36 bosons on Haldane's sphere at 2l = 10 with Coulomb repulsion

N = 36 bosons share the 11 orbitals of one Landau level on a sphere, a finite shell with l = 5. That is the value 2l = (1/3) N − 2 of the Read–Rezayi ν = 3 state. With n_m the number of pairs of angular momentum 2l − m (m even), and Haldane's pseudopotentials V_m as coefficients,
H = 0.9674 n₀ + 0.3812 n₂ + 0.2936 n₄ + 0.2576 n₆ + 0.2406 n₈ + 0.2343 n₁₀.
These are the rounded values for 1/r (in units of e²/εℓ) in the n = 0 Landau level, with r the chord in magnetic lengths ℓ and radius √5. There is no neutralizing background. Bound the ground-state energy E.

Bounds are rounded outwards (lower ones down, upper ones up), and the certificate's constant down. Gaps come from the printed numbers.

The 6 numbers n_m ≥ 0 sum to 630. Spread evenly over the pair states they give 328.06, the mean energy of all 4.1×10⁹ states. The occupations 6 0 0 0 18 0 0 0 0 12 0 of the L_z orbitals give E ≤ 282.90. An unrestricted condensate (0.1 s) gives E ≤ 286.43. Gaps to the best upper bound are given as shares of the 45.16 gained below that mean.

Minimizing ⟨H⟩ over mean n_m, under conditions that every state obeys, bounds E from below. The rank-k density multipole has the square G_k = 36 + 2 Σ R_k(m) n_m ≥ 0, where the 6j symbol in R_k(m) = 11(−1)^m{5 5 10−m; 5 5 k} makes it a polynomial in x = (10 − m)(11 − m)/60 − 1: R₁ = x, R₂ = (60 x² + x − 20)/39.
With G₁ alone, the minimum 214.92 has n₂ = 342 and n₄ = 288, where R₁ ≈ 0.200, −0.300 and G₁ = 0. Dually, with rounded multipliers, every V_m ≥ 0.3461 + 0.1752 R₁, and Σ R_k n_m ≥ −18, so E ≥ 630·0.3461 − 18·0.1752 ≥ 214.88.
With G₁ and G₂ alone, the minimum 248.02 has n₀ ≈ 50.12, n₂ ≈ 433.42 and n₁₀ ≈ 146.45, where R₂ ≈ 0.577, −0.446, 1.000 and G₁ = G₂ = 0. Dually, again with rounded multipliers, every V_m ≥ 0.4150 + 0.4656 R₁ + 0.2848 R₂, so E ≥ 630·0.4150 − 18·0.7504 ≥ 247.94.
With G₁, …, G₃ alone, the minimum 271.54 has n₀ ≈ 103.74, n₂ ≈ 292.33, n₆ ≈ 204.13 and n₈ ≈ 29.81, where R₃ ≈ 0.330, −0.338, 0.295, −0.451 and G₁ = G₂ = G₃ = 0.
With G₁, …, G₄ alone, the minimum 271.80 has n₀ ≈ 104.41, n₂ ≈ 289.09, n₄ = 54/17, n₆ ≈ 214.34 and n₁₀ ≈ 18.98, where R₄ ≈ 0.154, 0.154, 0.154, −0.457, 1.000 and G₁ = G₂ = G₃ = G₄ = 0.
Each row gives the bound, and the multipole that its minimum violates most, both from unrounded n_m.
conditions | E ≥ | gap | worst multipole | time
G_k, k ≤ 1 | 214.92 | 151% | G₂ = −489 | <1 ms
G_k, k ≤ 2 | 248.02 | 77% | G₃ = −517 | <1 ms
G_k, k ≤ 3 | 271.54 | 25% | G₄ = −20 | <1 ms
G_k, k ≤ 4 | 271.80 | 25% | G₇ = −80 | <1 ms
G_k, k ≤ 5 | 271.80 | 25% | G₇ = −80 | <1 ms
G_k, k ≤ 6 | 271.80 | 25% | G₇ = −80 | <1 ms
G_k, k ≤ 8 | 271.87 | 24% | all ≥ 0 | 1 ms
Onsager's choice, subtracting the potential's own multipole expansion, gives 265.83 (gap 38%).

A rounded certificate for the full linear program subtracts
0.1922 G₁ + 0.1277 G₂ + 0.0612 G₃ + 0.0165 G₄ + 0.0009 G₇
from H, leaving the constant −14.34600 and pair energies ≥ 0.45428. So E ≥ 630·0.45428 − 14.34600 ≥ 271.85. The best trial state's excess of 11.05 over that sits, by unrounded values, in G₁ (42%), G₂ (32%), G₃ (18%) and G₄ (7%), with the other 1% in smaller terms. The unrounded certificate, which isn't printed, proves the stronger 271.87.

In all, 271.87 ≤ E ≤ 282.90, with the lower bound from the unrounded certificate.

The mean n_m at each optimum, and the structure factor from all the unrounded n_m (uncertified):
m | x | spread evenly | linear program | best trial
0 | 0.83 | 200.45 | 104.63 | 124.37
2 | 0.20 | 162.27 | 287.03 | 252.11
4 | −0.30 | 124.09 | 11.74 | 55.83
6 | −0.67 | 85.91 | 194.17 | 148.28
8 | −0.90 | 47.73 | 28.01 | 49.41
10 | −1.00 | 9.55 | 4.42 | 0
G_k/36 for k = 1, …, 10, linear program: 0, 0, 0, 0, 10.57, 7.90, 0, 3.20, 6.12, 3.82.
Best trial: 0.67, 0.77, 0.90, 1.35, 8.65, 5.91, 2.48, 2.79, 5.62, 3.91.

Adding ⟨H⟩ ≤ 282.9 and extremizing each quantity proves that every ground state has 104.62 ≤ ⟨n₀⟩ ≤ 132.48, 156.61 ≤ ⟨n₂⟩ ≤ 298.53, ⟨G₅⟩ ≤ 405.71 and G₁ ≤ 57.4. As L(L + 1) = 30 G₁, its angular momentum is L ≤ 41, out of a possible 180.